Quantum Max Cut on a graph with 6 vertices and 14 edges, with weights

On 6 qubits, hᵢⱼ = (1 − SWAPᵢⱼ)/2 projects on a singlet. Bound the top eigenvalue λ of Σ w hᵢⱼ over the 14 edges:
w = 3 on 2–6, 3–4, 3–5, 4–5, 4–6
w = 2 on 1–2, 1–3, 1–4, 1–5, 2–4
w = 1 on 2–3, 2–5, 3–6, 5–6

Bounds are rounded outwards (lower ones down, upper ones up). Percentages come from the printed bounds, and the share of λ that the matching achieves is rounded down.

Any state's score bounds λ from below. A maximum cut, {1,5,6} | {2,3,4}, misses 1–5, 2–3, 2–4, 3–4, 5–6, and scores 20/2 as a product state. Singlets on the matching 1–2, 3–5, 4–6 leave 1/4 on the other edges, and score 8 + 21/4 = 13.25.

From above, a star of d edges has Σh ≤ (d+1)/2, so the positive parts of 2⟨h⟩ − 1 form a fractional matching. Its dual, yᵢ + yⱼ ≥ w with y = 3/2 on {2…6} and 1/2 on {1}, gives λ ≤ (29 + 8)/2 = 18.5.

Squares of Hermitian operators are nonnegative, and expand by h² = h and {hᵢⱼ, hᵢₖ} = (hᵢⱼ + hᵢₖ − hⱼₖ)/2.
  (2 − (h₁₂ + h₁₃ + h₁₄ + h₁₅))² = 4 − 1.5(h₁₂ + h₁₃ + h₁₄ + h₁₅) − 0.5(h₂₃ + h₂₄ + h₂₅ + h₃₄ + h₃₅ + h₄₅), weight 4
  (2 − (h₂₆ + h₃₆ + h₄₆ + h₅₆))² = 4 − 1.5(h₂₆ + h₃₆ + h₄₆ + h₅₆) − 0.5(h₂₃ + h₂₄ + h₂₅ + h₃₄ + h₃₅ + h₄₅), weight 2
  (3 − 2(h₂₄ + h₂₆ + h₄₆))² = 9 − 6(h₂₄ + h₂₆ + h₄₆), weight 1
  (3 − 2(h₃₄ + h₃₅ + h₄₅))² = 9 − 6(h₃₄ + h₃₅ + h₄₅), weight 1
The weighted sum is ≥ 0, with constant 4×4 + 2×4 + 9 + 9 = 42. Each coefficient of −h should reach 3w:
  1–2: 4×1.5 = 6
  1–3, 1–5: 4×1.5 = 6
  1–4: 4×1.5 = 6
  2–3, 2–5: 4×0.5 + 2×0.5 = 3
  2–4: 4×0.5 + 2×0.5 + 6 = 9
  2–6: 2×1.5 + 6 = 9
  3–4, 4–5: 4×0.5 + 2×0.5 + 6 = 9
  3–5: 4×0.5 + 2×0.5 + 6 = 9
  3–6, 5–6: 2×1.5 = 3
  4–6: 2×1.5 + 6 = 9
So λ ≤ 42/3 = 14.

An eigenstate of total spin 0 attains this, so λ = 14 exactly, and the stars are 32% off. At level k of a hierarchy, a semidefinite program finds the best sum of squares of degree-k polynomials in Paulis or swaps:
  Pauli level 1 (11 moments): λ ≤ 15.6251, 12% off
  swap level 1 (38 moments): λ ≤ 14.00001, <0.001% off

Total spin 3 scores 0. For each lower total spin S, the top eigenvalue, and its bound from swap level 1 with ⟨hS²⟩ = S(S+1)⟨h⟩ imposed:
  S = 2, irrep [5,1], dimension 6 − 1 = 5: x/2 ≈ 7.923, where x⁴ − 45x³ + 739x² − 5247x + 13584 = 0; bound 7.923
  S = 1, irrep [4,2], dimension 15 − 6 = 9: 11.848; bound 11.941
  S = 0, irrep [3,3], dimension 20 − 15 = 5: 14; bound 14.001
Only S = 0 has a bound reaching λ.

By the printed squares alone, the matching achieves 13.25/14 ≥ 94.6% of λ.